A sum of squares for two coupled anharmonic coordinates

(a) A particle in two dimensions has H = −∇² + V with V = 4x⁴ + x²/4 + xy/4 + y² (ħ²/2m = 1). E₀ is its lowest energy. Enclose E₀ between a sum of squares and a Gaussian.
(b) As in (a), with V = 4x⁴ + x²/2 + xy/4 + y².

Bounds are rounded outwards (lower ones down, upper ones up). Gaps and percentages come from the rounded numbers as printed.

(a) For any real vector field W, H = ΣAᵢ†Aᵢ + U with Aᵢ = ∂ᵢ + Wᵢ and U = V + div W − |W|². So E₀ ≥ min U.

W = (11x/12, 11y/12) has div W = 11/6 and |W|² = 121x²/144 + 121y²/144, so
  U = 4x⁴ − 85x²/144 + xy/4 + 23y²/144 + 11/6
    = 4(x² − 7/72)² + (3/16)(x + 2y/3)² + 11y²/144 + 2327/1296
and E₀ ≥ 2327/1296 > 1.79.

W = (8x/5, 9y/10) has div W = 5/2 and |W|² = 64x²/25 + 81y²/100, so
  U = 4x⁴ − 231x²/100 + xy/4 + 19y²/100 + 5/2
    = 4(x² − 8/25)² + (1/4)(x + y/2)² + 51y²/400 + 2613/1250
and E₀ ≥ 2613/1250 > 2.09.

Upper bound. Let ψ² be Gaussian with covariance C = [[α, κ], [κ, β]] and mean 0, so that its kinetic energy is tr C⁻¹/4. Here ⟨V⟩ = 12α² + α/4 + κ/4 + β. With α = 1/5, β = 3/5 and κ = 0, E₀ ≤ (5/4 + 5/12) + (12/25 + 1/20 + 3/5) = 839/300 < 2.80.

So 2.09 ≤ E₀ ≤ 2.80, a gap of 26% of the zero-point energy. Numerically (uncertified) E₀ ≈ 2.739. On the same scale the lower bounds 1.79 and 2.09 miss it by 35% and 24%, and the upper by 2.2%.

(b) W = (19x/20, 19y/20) has div W = 19/10 and |W|² = 361x²/400 + 361y²/400, so
  U = 4x⁴ − 161x²/400 + xy/4 + 39y²/400 + 19/10
    = 4(x² − 59/800)² + (3/16)(x + 2y/3)² + 17y²/1200 + 300519/160000
and E₀ ≥ 300519/160000 > 1.87.

W = (17x/10, 9y/10) has div W = 13/5 and |W|² = 289x²/100 + 81y²/100, so
  U = 4x⁴ − 239x²/100 + xy/4 + 19y²/100 + 13/5
    = 4(x² − 33/100)² + (1/4)(x + y/2)² + 51y²/400 + 5411/2500
and E₀ ≥ 5411/2500 > 2.16.

Upper bound. Here ⟨V⟩ = 12α² + α/2 + κ/4 + β. With α = 1/5, β = 3/5 and κ = 0, E₀ ≤ (5/4 + 5/12) + (12/25 + 1/10 + 3/5) = 427/150 < 2.85.

So 2.16 ≤ E₀ ≤ 2.85, a gap of 25% of the zero-point energy. Numerically (uncertified) E₀ ≈ 2.794. On the same scale the lower bounds 1.87 and 2.16 miss it by 33% and 23%, and the upper by 2.0%.